Pairing of 12 active neutrons in orbits of a spherical Nilsson potential: quasi-spin bounds

Above a frozen core, the model keeps four levels (1g9/2, 0i11/2, 0j15/2, 2d5/2) at ε = 0, 1.5, 1.8, 3.3 MeV, with room for 5, 6, 8, 3 time-reversed pairs. Of the 12 neutrons, one in 0j15/2 and one in 2d5/2 stay unpaired (seniority 2), and their fixed energy 5.1 is left out. With p_j pairs in level j, and S₊ = Σ S_j₊ creating a pair in any state,
H = 3 p₂ + 3.6 p₃ + 6.6 p₄ − G S₊S₋, G = 0.4 MeV.
Bound the lowest energy E in this sector.

Bounds are rounded outwards (lower ones down, upper ones up), and the terms that go into them to the safe side. Gaps come from the printed numbers, unless stated otherwise.

Blocking leaves Ω = 5, 6, 7, 2 places for 5 pairs. The levels are quasi-spins 5/2, 3, 7/2, 1, with S_j₊S_j₋ = p_j(Ω_j − p_j + 1). The Fermi sea p = (5, 0, 0, 0) gives E ≤ 0 − 0.4·(5·1) = −2. The total quasi-spin is ≤ 10, so its Casimir gives S₊S₋ ≤ 5·16 = 80 and E ≥ 0 − 0.4·80 = −32. The state φ that attains 80 fills each level to 1/4, and has energy (1/4)·56.4 − 32 ≤ −17.90.

Schur complement. The state φ draws 5 of 20 places without replacement, so its energy variance is (5·15/19)·[231.84/20 − (56.4/20)²] ≤ 14.367. Orthogonal to φ the quasi-spin is ≤ 9, so S₊S₋ ≤ 4·15 and H ≥ 0 − 0.4·60 = −24. The lower root of (−17.9 − E)(−24 − E) = 14.367 gives E ≥ −25.82.

Pair vibrations (RPA). Close the lowest level, with five pairs and energy 0. Let b = S_j₋/√Ω_j above and S_j₊/√Ω_j below. Then b†b is at most the number of excitations and [b, b†] ≤ 1, so Bogoliubov's sum of squares for true bosons, if stable, still bounds H from below. Give the bosons the coupling 0.092, and bound the other 0.308 of G by the Casimir. The modes solve
5/z + 6/(3 − z) + 7/(3.6 − z) + 2/(6.6 − z) = 1/0.092.
At z = 1.099 the left side is at most 4.5496 + 3.1563 + 2.7989 + 0.3636 < 1/0.092, so this chemical potential is stable, and the root below that is ≤ 1.099. Its shift from the closed level gives the zero-point energy, so E ≥ 0 − (1.099 − 0) − 0.308·80 ≥ −25.74.

Two-level pieces. Write H as a sum of three pieces, each with one step of the spectrum and a share of G, so that E is at least the sum of their minima. With q pairs above level k, a piece is tridiagonal in q, for two quasi-spins that Perron–Frobenius makes maximal.
k | piece | quasi-spins | q | lowest ≥
1 | 3 q − 0.28 S₊S₋ | 5/2, 15/2 | 0 to 5 | −12.503
2 | 0.6 q − 0.052 S₊S₋ | 11/2, 9/2 | 0 to 5 | −3.130
3 | 3 q − 0.068 S₊S₋ | 9, 1 | 0 to 2 | −4.938
Piece 1 has diagonal (−1.4, −3.44, −4.36, −4.16, −2.84, −0.4) and off-diagonal −0.28·(√75, √224, √351, √384, √275). Shifted by 12.503, its pivots are 11.1, 8.53, 6.09, 3.82, 1.78, 0.013 > 0.
Piece 2 has diagonal (−1.82, −1.532, −1.036, −0.332, 0.58, 1.7) and off-diagonal −0.052·(√315, √512, √567, √480, √275). Shifted by 3.130, its pivots are 1.31, 0.948, 0.633, 0.377, 0.268, 2.1 > 0.
Piece 3 has diagonal (−4.76, −1.216, 2.6) and off-diagonal −0.068·(√140, √120). Shifted by 4.938, its pivots are 0.178, 0.0851, 1.0 > 0.
Summing all three, E ≥ −20.58.

Barta. No off-diagonal element of H is positive, so E is at least the least local energy Hψ/ψ of any ψ > 0. With the amplitude Π x_j^p_j on each placement of the 5 pairs, Hψ/ψ = Σ 2ε_j p_j − G[5 + (Σ p_j/x_j)(Σ (Ω_j − p_j) x_j)]. For x = 1, 0.653, 0.61, 0.457, the five lowest of the 46 fillings p and the highest are
(0, 0, 5, 0): 18 − 0.4·(5 + 8.197·11.052) ≥ −20.24
(0, 0, 3, 2): 24 − 0.4·(5 + 9.295·11.358) ≥ −20.23
(0, 1, 4, 0): 17.4 − 0.4·(5 + 8.0888·11.009) ≥ −20.22
(0, 2, 3, 0): 16.8 − 0.4·(5 + 7.981·10.966) ≥ −20.21
(5, 0, 0, 0): 0 − 0.4·(5 + 5·9.102) ≥ −20.21
(3, 0, 0, 2): 13.2 − 0.4·(5 + 7.377·10.188) ≥ −18.87
So E ≥ −20.24.

The projected BCS state (S₁₊ + 0.66 S₂₊ + 0.62 S₃₊ + 0.45 S₄₊)⁵|blocked⟩/5! has a squared norm of about 594, the t⁵ coefficient of (1 + t)⁵ (1 + 0.4356 t)⁶ (1 + 0.3844 t)⁷ (1 + 0.2025 t)². It has ⟨p⟩ ≈ 2.04, 1.33, 1.40, 0.228 and, from unrounded values, Σ 2ε_j⟨p_j⟩ ≤ 10.53812 and ⟨S₊S₋⟩ ≥ 75.56528, so E ≤ 10.53812 − 0.4·75.56528 ≤ −19.6879. Barta's least and greatest local energies Hψ/ψ for a converged ψ > 0 (46 components, 10 ms) give −19.6895 ≤ E ≤ −19.6894, with ⟨p⟩ ≈ 2.04, 1.34, 1.39, 0.228. That upper bound is a gain of 17.6894 MeV on the sea, of which this projected state misses 0.0085%.

The column G = 0.4 gives the gap from each lower bound above to −19.6894, as a share of that gain. The other two use their own gains, and retuned, unrounded bounds.
method | G = 0.1 | G = 0.4 | G = 1.6 | time
Casimir | 1496% | 70% | 13% | <1 ms
Schur | 1302% | 35% | 0.30% | <1 ms
bosons | 163% | 34% | 6.9% | 60 ms
two-level pieces | 47% | 5.0% | 0.29% | 30 ms
Barta | 182% | 3.1% | 0.10% | 30 ms